Landau levels with both Rashba and Dresselhaus coupling

An electron in the continuum plane has H = ½π² + 0.4(σ_xπ_y − σ_yπ_x) + 0.3(σ_xπ_x − σ_yπ_y), with π = p + (−y, x) for a field B = 2, Pauli matrices σ and ħ = m = e = 1. With n the Landau index, the parity (−1)ⁿσ_z is conserved. Enclose E, the third Landau level of parity +1.

Bounds, including intermediate ones, are rounded outwards (lower ones down, upper ones up). Relative gaps and percentages come from the printed numbers.

The state (n, σ_z) has energy 2(n + ½). The Rashba term joins (n, ↑) to (n + 1, ↓), with the squared element 2·2·0.4²(n + 1) = 0.64(n + 1). The Dresselhaus term joins (n, ↓) to (n + 1, ↑), with 0.36(n + 1). The sector is a chain with energies aᵢ and bonds bᵢ from i to i + 1:
i | n, spin | aᵢ | bᵢ²
0 | 0, ↑ | 1 | 0.64
1 | 1, ↓ | 3 | 0.72
2 | 2, ↑ | 5 | 1.92
3 | 3, ↓ | 7 | 1.44
4 | 4, ↑ | 9 | 3.2
5 | 5, ↓ | 11 | 2.16
6 | 6, ↑ | 13 | 4.48
7 | 7, ↓ | 15 | 2.88
8 | 8, ↑ | 17 | 5.76
9 | 9, ↓ | 19 | 3.6

Cutting the chain gives upper bounds. For lower bounds, Cauchy–Schwarz trades each bond b of the tail for shifts −w and −b²/w of its two sites. If the tail then stays above ε, there are at most as many levels below ε as negative pivots dᵢ = aᵢ − ε − bᵢ²/dᵢ₊₁.

Keep 4 sites, with w alternating between 0.37 and 0.53 from b₃ on. Site 4 becomes 9 − 0.53 − 1.44/0.37 ≥ 4.578, and site 5 becomes 11 − 0.37 − 3.2/0.53 ≥ 4.592. Every two sites these rise by 2.1 and 1.6. At ε = 4.578:
  d₃ = 2.422 − 0.37 ≈ 2.052
  d₂ = 0.422 − 1.92/2.052 ≈ −0.513673
  d₁ = −1.578 + 0.72/0.513673 ≈ −0.17633
  d₀ = −3.578 + 0.64/0.17633 ≈ 0.052
With two negative pivots, E ≥ 4.578. The plain cut at ε = 4.663 has
  d₃ = 2.337
  d₂ = 0.337 − 1.92/2.337 ≈ −0.484566
  d₁ = −1.663 + 0.72/0.484566 ≈ −0.17713
  d₀ = −3.663 + 0.64/0.17713 ≈ −0.050
With three negative pivots, E ≤ 4.663.

Keep 8 sites, with w alternating between 0.24 and 0.41 from b₇ on. Site 8 becomes 17 − 0.41 − 2.88/0.24 ≥ 4.59000000, and site 9 becomes 19 − 0.24 − 5.76/0.41 ≥ 4.71121951. Every two sites these rise by 1.0 and 0.88. At ε = 4.57872075:
  d₇ = 10.42127925 − 0.24 ≈ 10.18127925
  d₆ = 8.42127925 − 4.48/10.18127925 ≈ 7.981255959
  d₅ = 6.42127925 − 2.16/7.981255959 ≈ 6.1506451529
  d₄ = 4.42127925 − 3.2/6.1506451529 ≈ 3.90100862465
  d₃ = 2.42127925 − 1.44/3.90100862465 ≈ 2.052143947171
  d₂ = 0.42127925 − 1.92/2.052143947171 ≈ −0.514327632084
  d₁ = −1.57872075 + 0.72/0.514327632084 ≈ −0.17883485026
  d₀ = −3.57872075 + 0.64/0.17883485026 ≈ 0.000000059
With two negative pivots, E ≥ 4.57872075. The plain cut at ε = 4.57872142 has
  d₇ = 10.42127858
  d₆ = 8.42127858 − 4.48/10.4212786 ≈ 7.99138891
  d₅ = 6.42127858 − 2.16/7.99138891 ≈ 6.150987643
  d₄ = 4.42127858 − 3.2/6.150987643 ≈ 3.901036924
  d₃ = 2.42127858 − 1.44/3.901036924 ≈ 2.052145955
  d₂ = 0.42127858 − 1.92/2.052145955 ≈ −0.5143273867
  d₁ = −1.57872142 + 0.72/0.5143273867 ≈ −0.1788348524
  d₀ = −3.57872142 + 0.64/0.1788348524 ≈ −0.00000065
With three negative pivots, E ≤ 4.57872142.

In exact arithmetic, with gaps relative to the cyclotron energy 2:
sites | first w | lower | upper | relative gap | seconds
3 | 0.96 | 4.56 | 5.33 | 0.39 | 0.04
4 | 0.37 | 4.578 | 4.663 | 0.043 | 0.04
5 | 0.53 | 4.578 | 4.590 | 0.0060 | 0.04
6 | 0.28 | 4.57870 | 4.57922 | 2.6e-4 | 0.03
8 | 0.24 | 4.57872075 | 4.57872142 | 3.4e-7 | 0.04
10 | 0.23 | 4.57872075144 | 4.57872075182 | 1.9e-10 | 0.04

The eigenstate's weights on sites 0 to 7 are about 0.0097, 0.1945, 0.5295, 0.2414, 0.0229, 0.0019, 6.6e-5 and 2.8e-6 (uncertified). They give ⟨σ_z⟩ ≈ 0.124. Second-order perturbation theory from site 2 gives 5 + 0.72/2 − 1.92/2 ≈ 4.400, which is below the best lower bound by 8.9% of 2.

The first three levels of each parity:
parity | level | lower | upper
+1 | 1 | 0.69828 | 0.69829
+1 | 2 | 2.89137 | 2.89138
+1 | 3 | 4.57872 | 4.57873
−1 | 1 | 0.80778 | 0.80779
−1 | 2 | 2.61646 | 2.61647
−1 | 3 | 4.92392 | 4.92393
The ground level has parity +1, and the first gap lies between 0.10949 and 0.10951.